Bounds on ground-state correlations in the spinless t–V model on a chain with four-rings and four sites per cell at n = 1/2

Spinless fermions move on an infinite one-dimensional lattice with sites A, B, C and D in each cell. Each cell's bonds, with the far end's cell offset in brackets, are of four types:
  α: A–C
  β: B–C, A–B(1)
  γ: B–D
  δ: A–A(1), C–C(1)
Coordination numbers are 4 for A and C, 3 for B, and 1 for D.

  H = Σ_bonds [−t T_ij + V q_i q_j],

with T_ij = c†_i c_j + h.c. and q_i = n_i − ½. Here t = 1 and V = 1. There are n = 1/2 fermions per site, or 2 per cell, and e is the ground-state energy per site. What can be proved about ⟨q(B0) q(D0)⟩ and ⟨T(A0,C0)⟩ and about other local means, in any ground state averaged over the translations and point symmetries of H? Sites are named by position, so B1 is site B of cell 1.

Bounds and proved ranges are rounded outwards (lower ends down, upper ends up). Percentages and ratios come from the printed numbers.

Averaging also over the particle–hole symmetry changes none of the means bounded here. The state's expectation values (moments) have the given density, and obey four more kinds of constraint. Minimizing and maximizing a mean over all symmetric moments that do so is a semidefinite program, whose dual certifies the range.

Positivity: ⟨O†O⟩ ≥ 0 for every O on one bond, and for all linear combinations of the following. Operators are taken from windows: those of radius 0 to 3, counted in bonds, around the sites A0 B1 hold 2, 7, 13 and 21 sites. The largest supplies c_i. That of radius 2 supplies n_i; c†_i c_j; c_i c_j; q_i c_j; q_i c_l. Here a pair i, j is a bond; l is two bonds from i. Adjoints are included. Positivity is also imposed for all O on the sites A0 C0 A1 B1 C1 D1. These involve 845 moments and give e ≥ −0.8439.

Energy: a ground state lies below every trial state. Uncorrelated sites, filled at random, have energy 0. A Hartree–Fock state in a doubled cell (densities that differ by up to 0.54 on equivalent sites) gives e ≤ −0.8125. Matrix-product states of bond dimension 16, 40 and 100 give e ≤ −0.8192, −0.8210 and −0.8211. So the moments' energy is held below −0.8211.

Stationarity: ⟨[H, O]⟩ = 0 for every number-conserving O. A search among O of low degree gave 33 independent equations with no new moments, raising the bound to −0.8418. An example follows.
O = q_k c†_i c_j − h.c., with i = B1, j = C1, k = D1, gives after merging equivalent terms
  0.25⟨T(B1,C1)⟩ + 2⟨q(B1) q(D1)⟩ − 2⟨q(C1) q(D1)⟩ + 2⟨q(D1) T(A1,B1)⟩ − ⟨q(B1) T(C1,D1)⟩ + ⟨q(D1) T(B1,C2)⟩ − ⟨q(D1) T(A0,C1)⟩ − ⟨q(A1) q(D1) T(B1,C1)⟩ − ⟨q(D1) q(C2) T(B1,C1)⟩ + ⟨q(A0) q(D1) T(B1,C1)⟩ − ⟨q(C0) q(D1) T(B1,C1)⟩ = 0.
From the best trial state's unrounded means these terms are about 0.07695, −0.40860, −0.10454, 0.15604, 0.11257, 0.01640, 0.02531, 0.03289, 0.02398, 0.02821 and 0.04080, with sum 0.00001. Without stationarity, the moments found at the lowest and highest ⟨q(B0) q(D0)⟩ make it −0.31 and 0.23.

Stability: the state is a ground state of H − μN for some chemical potential μ, so ⟨O†[H − μN, O]⟩ ≥ 0. This is imposed for linear combinations of one-site operators from the window of radius 2. Particle–hole symmetry allows μ = 0, so they may add or remove particles. For Hermitian O it is the sum rule ⟨[O, [H, O]]⟩ ≥ 0:
  O = q(B0) gives 2⟨T(B0,C0)⟩ + ⟨T(B0,D0)⟩ ≥ 0.

The table has the proved ranges as constraints are added, and then as some are weakened again.
constraints | ⟨q(B0) q(D0)⟩ | ⟨T(A0,C0)⟩ | seconds
single bonds and energy | −0.250 to 0.250 | −1.000 to 1.000 | <0.1
positivity and energy | −0.241 to −0.134 | −0.010 to 0.498 | 3
+ stationarity | −0.220 to −0.161 | 0.022 to 0.476 | 3
+ stability | −0.220 to −0.161 | 0.022 to 0.476 | 3
all four, with the mean-field ceiling −0.8125 | −0.221 to −0.145 | −0.014 to 0.529 | 3
no energy ceiling | −0.224 to −0.119 | −0.228 to 0.861 | 3
no energy ceiling and no stability | −0.250 to 0.250 | −0.935 to 0.945 | 3
For ⟨q(B0) q(D0)⟩, stationarity narrows the range by 45%. With no ceiling it is 1.8 times as wide, and there stability cuts 79% of the range. For ⟨T(A0,C0)⟩, stationarity narrows the range by 11%. With no ceiling it is 2.4 times as wide, and there stability cuts 42% of the range.

With all constraints, the proved ranges are these, beside uncertified values.
mean | bonds apart | proved range | best trial state | mean field
⟨T(A0,C0)⟩ | 1 | 0.022 to 0.476 | 0.241 | 0.256
⟨T(B0,D0)⟩ | 1 | 0.701 to 0.903 | 0.848 | 0.842
⟨T(B0,C0)⟩ | 1 | 0.245 to 0.364 | 0.308 | 0.306
⟨T(A0,A1)⟩ | 1 | 0.301 to 0.590 | 0.465 | 0.438
⟨q(B0) q(D0)⟩ | 1 | −0.220 to −0.161 | −0.204 | −0.206
⟨q(B0) q(C0)⟩ | 1 | −0.105 to −0.029 | −0.067 | −0.062
⟨q(A0) q(A1)⟩ | 1 | −0.162 to −0.067 | −0.115 | −0.122
⟨q(A0) q(C0)⟩ | 1 | −0.154 to −0.001 | −0.082 | −0.090
⟨q(A0) q(B0)⟩ | 2 | −0.005 to 0.076 | 0.036 | 0.038
⟨q(A0) q(A2)⟩ | 2 | −0.041 to 0.134 | 0.055 | 0.073
⟨q(A0) q(D1)⟩ | 2 | −0.008 to 0.097 | 0.052 | 0.052
⟨q(A0) q(C1)⟩ | 2 | −0.016 to 0.116 | 0.059 | 0.067
⟨q(C0) q(A1)⟩ | 2 | −0.038 to 0.128 | 0.057 | 0.071
⟨q(B0) q(C1)⟩ | 2 | −0.033 to 0.093 | 0.033 | 0.039

The ranges prove, for instance, ⟨T(B0,D0)⟩ > ⟨T(A0,C0)⟩, ⟨T(B0,D0)⟩ > ⟨T(B0,C0)⟩, ⟨T(B0,D0)⟩ > ⟨T(A0,A1)⟩ and ⟨q(B0) q(C0)⟩ > ⟨q(B0) q(D0)⟩. They exclude none of the mean-field values. The energy itself is known to 2.5% of the 0.8211 gained over the uncorrelated sites: −0.8418 ≤ e ≤ −0.8211.